Free energy of a mixed-spin Heisenberg cluster of five sites

Quantum spins a, c of size 3/2 and b, d, e of size 1 have H = ΣJ S·S′ = a·b + a·c + a·e + b·c + c·d. With ħ and Boltzmann's constant 1, bound F = −T ln Z at T = 3.

Bounds are rounded outwards (lower ones down, upper ones up), and the gaps between them come from the printed numbers.

There are 4² × 3³ = 432 states. With X = S(S + 1) = 15/4 and 2, the means mₙ of Hⁿ over them are m₁ = 0, m₂ = ΣJ²XX′/3 = (4×2×(15/4) + (15/4)²)/3 = 235/16 and, with one triangle, abc, m₃ = (2/3)ΣΠ(JX) − ΣJ³XX′/6 = (2/3)(225/8) − (705/16)/6 = 365/32. Exact integer traces give the next ones as 400495/768, 678715/768, 305382605/12288, 4446745415/73728.

Adding angular momenta, (a·b + a·c + b·c) ≥ −19/4, a·e ≥ −5/2 and c·d ≥ −5/2, so H ≥ −39/4. Parallel spins give the ceiling 33/4.

Z/432 is the mean over the spectrum of φ(x) = exp(−(1/3)x), whose derivatives alternate in sign. A Gauss, Radau or Lobatto rule replaces the spectrum by a few weighted nodes with the same first K moments. It fixes none, one or both of those two ends as nodes, and the others are the roots of an orthogonal polynomial. By Hermite's remainder it overestimates Z if it has a node at −39/4, and otherwise underestimates it.
K = 2: Radau gives (235/1756) φ(−39/4) + 0.8662 φ(235/156) ≈ 3.451 + 0.524, so F ≥ −22.346.
   Radau gives 0.8225 φ(−235/132) + (235/1324) φ(33/4) ≈ 1.4889 + 0.0113, so F ≤ −19.422.
K = 3: Lobatto gives 0.06307 φ(−39/4) + 0.8123 φ(−0.5086) + 0.1246 φ(33/4) ≈ 1.627 + 0.962 + 0.008, so F ≥ −21.069.
   Gauss, from the roots of 752x² − 584x − 11045, gives 0.550401 φ(−3.46375) + 0.44960 φ(4.2403) ≈ 1.74626 + 0.10939, so F ≤ −20.059.
K = 4: Radau, from the roots of 396816x² − 1197432x − 4488635, gives 0.0298294 φ(−39/4) + 0.64419 φ(−2.1774) + 0.3260 φ(5.195) ≈ 0.76931 + 1.33114 + 0.05770, so F ≥ −20.514.
   Radau, from the roots of 42384x² + 117576x − 354595, gives 0.36051 φ(−4.5949) + 0.56294 φ(1.821) + 0.076545 φ(33/4) ≈ 1.6676 + 0.3068 + 0.0049, so F ≤ −20.253.
K = 5: Lobatto, from the roots of x² + 0.67358x − 9.4345, gives 0.015486 φ(−39/4) + 0.47000 φ(−3.4268) + 0.4517 φ(2.753) + 0.06277 φ(33/4) ≈ 0.3994 + 1.4729 + 0.1804 + 0.0040, so F ≥ −20.369.
   Gauss, from the roots of x³ − 1.0483x² − 34.691x + 3.9906, gives 0.23411 φ(−5.4506) + 0.5764 φ(0.1147) + 0.1895 φ(6.384) ≈ 1.440 + 0.555 + 0.023, so F ≤ −20.311.
K = 6: Radau, from the roots of x³ − 3.594x² − 27.01x + 32.79, gives 0.008838 φ(−39/4) + 0.3383 φ(−4.349) + 0.5069 φ(1.102) + 0.1460 φ(6.841) ≈ 0.2279 + 1.4417 + 0.3511 + 0.0149, so F ≥ −20.338.
   Radau, from the roots of x³ + 3.4253x² − 22.281x − 33.436, gives 0.14778 φ(−6.1609) + 0.51123 φ(−1.3337) + 0.2920 φ(4.069) + 0.04898 φ(33/4) ≈ 1.1521 + 0.7974 + 0.0752 + 0.0031, so F ≤ −20.326.

Twenty traces took 0.07 s. Gaps are relative to −T ln 432 − F, which is 2.12 at the last row's midpoint.
K | F ≥ | F ≤ | gap
6 | −20.338 | −20.326 | 0.57%
7 | −20.3311 | −20.3291 | 0.094%
8 | −20.33005 | −20.32973 | 0.015%
9 | −20.329853 | −20.329813 | 0.0019%
10 | −20.3298328 | −20.3298274 | 0.00025%
11 | −20.32982921 | −20.32982868 | 2.5×10⁻⁵%
For the lower bound at K = 6, the bond-by-bond floor −55/4 gives −20.349, and the floor −8.26 from a certified diagonalization gives −20.335.

The susceptibility has χT = tr M²e^(−H/T)/Z, with M = ΣSᶻ. The same rules bound that trace, on the spectrum weighted by M², and it is divided by the opposite bound on Z. The mean of M² over all states is ΣX/3 = 9/2, that of M²H is (2/9)ΣJXX′ = 235/24, and higher powers of H give 24905/288, 55585/128, 17200865/4608, 1319195155/55296. With K = 12:
T | F ≥ | F ≤ | χT ≥ | χT ≤
12 | −73.418 | −73.417 | 3.757 | 3.758
6 | −37.563 | −37.562 | 3.163 | 3.164
3 | −20.330 | −20.329 | 2.341 | 2.342
3/2 | −12.666 | −12.665 | 1.505 | 1.506
3/4 | −9.75 | −9.72 | 0.87 | 0.93